Gap of a frustration-free condensate with 4 modes

N bosons with annihilators a, b, c, d have the Hamiltonian H/N, where H = B₁†B₁ + B₂†B₂ + B₃†B₃ + 3B₄†B₄ + 2B₅†B₅ + 3B₆†B₆ and
B₁ = a² − c²
B₂ = ab − cd
B₃ = ab − d²
B₄ = ad − b²
B₅ = ad − c²
B₆ = bc − bd
Bound the least nonzero level Δ as N → ∞.

All bounds are rounded outwards (lower ones down, upper ones up). The percentage width comes from the printed bounds.

H is a sum of positive terms hᵢⱼ, one for each pair of particles. On monomials in the creation operators it acts by differentiation, and is an integer matrix. Two particles: H = [[2,0,0,−2], [0,5,−6,−4], [0,−3,6,0], [−2,−2,0,6]] on a²,ad,b²,c²; H = [[2,−1,−2], [−1,1,0], [−1,0,2]] on ab,cd,d²; H = [[3,−3], [−3,3]] on bc,bd; and H = 0 on any other pair. So a pair term has norm at most 10.708.

Upper bounds. A condensate φ on which every B vanishes has zero energy. Move one boson to an eigenvector of the weighted sum of ∇B∇Bᵀ/|φ|². That state is an eigenstate of H/N up to an error of order 1/√N, so each nonzero eigenvalue x is at least Δ. For example, by amplitudes a:b:c:d,
1:1:1:1 has [[11,−4,−9,2], [−4,14,−1,−9], [−9,−1,16,−6], [2,−9,−6,13]]/4, x(16x³ − 216x² + 868x − 991) = 0, so Δ ≤ 1.9554.

Lower bounds. H² sums products of pair terms that coincide (≥ 0), share one particle (T) or are disjoint (R ≥ 0). If T + tR ≥ κH for n particles and some fixed t, averaging over the n-subsets of N particles gives T + tR(n − 3)/(N − 3) ≥ κH(N − 2)/(n − 2). For large N the left side is at most H², so Δ ≥ κ/(n − 2).

Lower bounds on Δ as n grows. Knabe's version uses only the n-particle gap ε and the pair term's norm, and the other columns are κ/(n − 2):
n | largest matrix | gap ε of H ≥ | Knabe (ε − 10.708)/(n − 2) | t = 0 | t = 1 | t = 100 | seconds
3 | 20 | 0.4993 | none | fails (≈ −5.0) | fails (≈ −5.0) | fails (≈ −5.0) | 0.02
4 | 35 | 1.935 | none | fails (≈ −2.3) | fails (≈ −1.2) | 0.778 | 0.02
5 | 56 | 3.89 | none | fails (≈ −1.1) | 0.0418 | 1.905 | 0.03
7 | 120 | 8.297 | none | fails (≈ −0.16) | 0.917 | 1.937 | 0.06
10 | 286 | 14.87 | 0.520 | 0.332 | 1.30 | 1.9457 | 0.3

So 1.9457 ≤ Δ ≤ 1.9554, a width of 0.50% of the upper bound. A worst state (uncertified) at n = 10, t = 100 has mean composition 27:24:23:26%, against 25:25:25:25% for the best condensate above.